Three bosons in a box with a barrier, in one dimension

Three bosons (ħ = m = 1) move in the continuum between hard walls at x = ±3, in the potential v(x) = χ[0, 1], where χ is 1 on its interval and 0 elsewhere. They have the softened dipolar repulsion w(r) = 2/(r² + 1)^(3/2). E is the lowest level, and E′ the second level.

Bounds, including those on w, one-particle levels and Onsager's cost, are rounded outwards (lower ones down, upper ones up). Tabulated gaps come from the printed numbers.

The lowest one-particle levels are:
orbital | free wavenumber | energy to first order in v | certified at least
1 | (1/6)π | 0.137 + 0.304 | 0.327
2 | (1/3)π | 0.548 + 0.098 | 0.664
3 | (1/2)π | 1.234 + 0.167 | 1.407
Dropping w gives E ≥ 3 × 0.327 = 0.981, and w ≥ w(6) ≥ 0.008 for each of three pairs raises that to 1.005.

Onsager: w is positive definite, so the three particles with countercharges 0.7, 0.9 and 0.9 at −1.75, −0.5 and 1.75 have energy ≥ 0, self-terms included. In place of their repulsion, v gains 0.7w(|x + 1.75|) + 0.9w(|x + 0.5|) + 0.9w(|x − 1.75|), at a cost of ½(3 + 0.7² + 0.9² + 0.9²)w(0) + 0.63w(1.25) + 0.81w(2.25) + 0.63w(3.5) ≤ 5.552. The new levels give E ≥ 3 × 2.085 − 5.552 = 0.703, worse than dropping w.

A preliminary trial state gives E ≤ 2.56. Bazley's inequality w ≥ P[P(w + c)⁻¹P]⁻¹P − c holds for any projection P and shift c > 0. If P keeps the orbital products with energy under the cutoff 2.56 + 3c, all others stay at or above 2.56, and a finite matrix gives the bound. Projected singly, the pairs in the orbitals (1,1,1), even or odd under exchange, would trade means for harmonic means:
pair | number | ⟨w⟩ | 1/⟨1/(w + 0.2)⟩ − 0.2
(1,1) even | 3 | 0.946 | 0.515
First order is about 0.981 + 3 × 0.946 ≈ 3.819. The cutoff 3.16 keeps nine states and gives 2.385. The best trial state's main configurations in the first eight orbitals have these uncertified weights.
orbitals | energy | in that matrix's lowest state | in the best trial state
(1,1,2) | 2 × 0.327 + 0.664 = 1.318 | 0.5118 | 0.4851
(1,1,1) | 3 × 0.327 = 0.981 | 0.3193 | 0.3347
(1,2,2) | 0.327 + 2 × 0.664 = 1.655 | 0.1032 | 0.0638
(1,1,3) | 2 × 0.327 + 1.407 = 2.061 | 0.0511 | 0.0575
(2,2,3) | 2 × 0.664 + 1.407 = 2.735 | 0.0086 | 0.0119
(2,3,3) | 0.664 + 2 × 1.407 = 3.478 | left out | 0.0098
(1,3,3) | 0.327 + 2 × 1.407 = 3.141 | 0.0043 | 0.0046
all others | – | 0.0017 | 0.0326

Rayleigh–Ritz gives upper bounds, and gaps are relative to w's effect, 1.57.
c | cutoff | states | lower | upper | gap | time
0.2 | 3.16 | 9 | 2.38 | 2.65 | 17% | 40 ms
1 | 5.56 | 22 | 2.536 | 2.557 | 1.3% | 40 ms
3 | 11.56 | 67 | 2.54990 | 2.55085 | 0.061% | 40 ms
7 | 23.56 | 202 | 2.550522 | 2.550563 | 0.0026% | 60 ms
15 | 47.56 | 583 | 2.550535 | 2.550557 | 0.0014% | 0.19 s
30 | 92.56 | 1567 | 2.550535 | 2.550557 | 0.0014% | 1.4 s
So 2.550535 ≤ E ≤ 2.550557. Even without w, the enclosures of the orbital energies would leave a gap of 1.9×10⁻⁵. The trial state has ⟨Σw⟩ ≈ 1.15 and largest natural occupations 2.321, 0.587, 0.085, 0.007.

The same method encloses the other states.
state | bound without w | main orbitals and weight | lower | upper | minus E
second level | 1.318 | (1,2,2), 57% | 3.190894 | 3.190915 | [0.640337, 0.640380]
third level | 1.655 | (1,1,1), 40% | 3.847012 | 3.847034 | [1.296455, 1.296499]

Other repulsions give:
w | E | E′ − E
0.2/(r² + 1)^(3/2) | [1.24193, 1.24196] | [0.30858, 0.30864]
0.5/(r² + 1)^(3/2) | [1.53931, 1.53935] | [0.38865, 0.38872]
1/(r² + 1)^(3/2) | [1.92123, 1.92126] | [0.52305, 0.52311]
3/(r² + 1)^(3/2) | [3.08418, 3.08421] | [0.76948, 0.76954]